Temple's bound with a proved gap for a 15-site piece of the square lattice in the Hubbard model

The sites, with one orbital each, lie on a square grid:

 1   2
 3   4   5   6   7
     8   9  10  11
    12  13      14  15

The 19 nearest-neighbour bonds are 1–2, 3–4–5–6–7, 8–9–10–11, 12–13, 14–15, 1–3, 2–4, 4–8, 5–9, 6–10, 7–11, 8–12, 9–13 and 11–14. The Hamiltonian is H = −t Σ hᵢⱼ + U Σ nᵢ↑nᵢ↓, where hᵢⱼ = Σσ (c†ᵢσ cⱼσ + h.c.) hops along a bond. Here t = 1 and U = 8, so energies are in units of t.

With four electrons and total spin 0, this finite lattice model has 4,200 multiplets, with energies E₀ ≤ E₁ ≤ …. We bound E₀ from both sides, using only products of the Hamiltonian with vectors.

Bounds are rounded outwards: lower ones (including Temple's ρ) down, and upper ones (the mean energies) up. Differences and percentages come from the printed numbers.

Temple's inequality says that a state with mean energy m and variance σ² gives E₀ ≥ m − σ²/(ρ − m), provided that m < ρ ≤ E₁. It follows from ⟨(H − E₀)(H − ρ)⟩ ≥ 0. A Ritz value for E₁ is an upper bound, so it can't serve as ρ. But the repulsion is positive, so no level Eⱼ falls as U grows, and at U = 0 all are known. The one-electron levels are ±2.8970, ±2.1843, ±1.8008, ±1.3031, ±0.7531, ±0.5182, ±0.2441 and 0. Listing their occupations from the lowest up, the free singlets begin:

level | occupations | energy
E₀ | 22 | −10.1626
E₁ | 211 | −9.7791
E₂ | 202 | −9.3956
E₃ | 2101 | −9.2814
E₄ | 121 | −9.0664
E₅ | 2011 | −8.8979
E₆ | 21001 | −8.7314

The free E₁ gives ρ = −9.780, but at U = 8 the best trial state has m = −9.1068314, which is above it. So start from E₆ ≥ −8.732 and raise U in steps, with the start and the steps planned from the numerical low spectrum up to the final U. Eⱼ ≥ x means that at most j levels lie below x, so finding i of them in a window under x leaves at most j − i below the window, there and at all larger U. Residuals verify each value to 10⁻⁴ (0.07 s in all, without the planning).

U | known | eigenvalues found below that | conclusion
0.6 | E₆ ≥ −8.732 | −8.7362, −8.8785 | E₄ ≥ −8.879
1.75 | E₄ ≥ −8.879 | −8.8828, −8.9617 | E₂ ≥ −8.962
4.4 | E₂ ≥ −8.962 | −8.9736 | E₁ ≥ −8.974

So ρ = −8.974 is valid at U = 8, whereas such a chain from E₄ or E₅ is estimated to end near −9.20 or −9.01. The trial states are Lanczos vectors grown from the free ground singlet, which has Σ⟨nᵢ↑nᵢ↓⟩ = 0.00755 + 2×0.01328 + 0.07458 + 0.02074 + 0.03149 + 0.01818 + 0.02543 + 0.03610 + 0.04823 + 0.04429 + 0.00243 + 0.00231 + 0.00404 + 0.00016 = 0.34209, and so m ≈ −10.1626 + 8×0.34209. The tridiagonal matrix begins with −7.43, 3.62, 10.29, 3.69, 3.78 on its diagonal and 4.17, 4.78, 9.31, 5.12 beside it. Lehmann's bound is Temple's for the vector of the same Krylov space that makes it highest. Widths are shares of the 1.68 that m gains in all.

Lanczos steps | m ≥ E₀ | σ² | ρ − m | Temple | width | Lehmann | width
0 | −7.425 | 17.4 | −1.549 | no bound | – | no bound | –
1 | −8.822 | 2.30 | −0.152 | no bound | – | no bound | –
2 | −8.952 | 0.628 | −0.022 | no bound | – | no bound | –
3 | −9.031 | 0.258 | 0.057 | −13.6 | 272% | −12.5 | 206%
4 | −9.058 | 0.1446 | 0.084 | −10.78 | 103% | −10.07 | 60%
6 | −9.0908 | 0.0501 | 0.1168 | −9.52 | 26% | −9.30 | 12%
8 | −9.1010 | 0.0205 | 0.1270 | −9.27 | 10% | −9.168 | 4.0%
10 | −9.105 | 0.00703 | 0.131 | −9.159 | 3.2% | −9.128 | 1.4%
12 | −9.1063 | 0.00217 | 0.1323 | −9.123 | 0.99% | −9.1134 | 0.42%
15 | −9.10677 | 0.000286 | 0.13277 | −9.1090 | 0.13% | −9.1079 | 0.067%
20 | −9.1068314 | 0.00000593 | 0.1328314 | −9.106877 | 0.0027% | −9.106856 | 0.0015%

Taking E₀ ≈ −9.1068314, after eight steps the upper bound is off by 0.0058 and Temple's by 0.16. The inequality allows the admixed states to sit at ρ, 0.133 above E₀, while their typical excitation energy σ²/(m − E₀) is 0.0205/0.0058 ≈ 3.5. The numerical E₁ ≈ −8.760 in place of ρ would narrow Temple's last bracket by a factor of 2.61. Temple's last bound is −9.106877, and Lehmann's best gives −9.106856 ≤ E₀ ≤ −9.1068314. This singlet is nondegenerate, with the next at least 0.1328314 higher.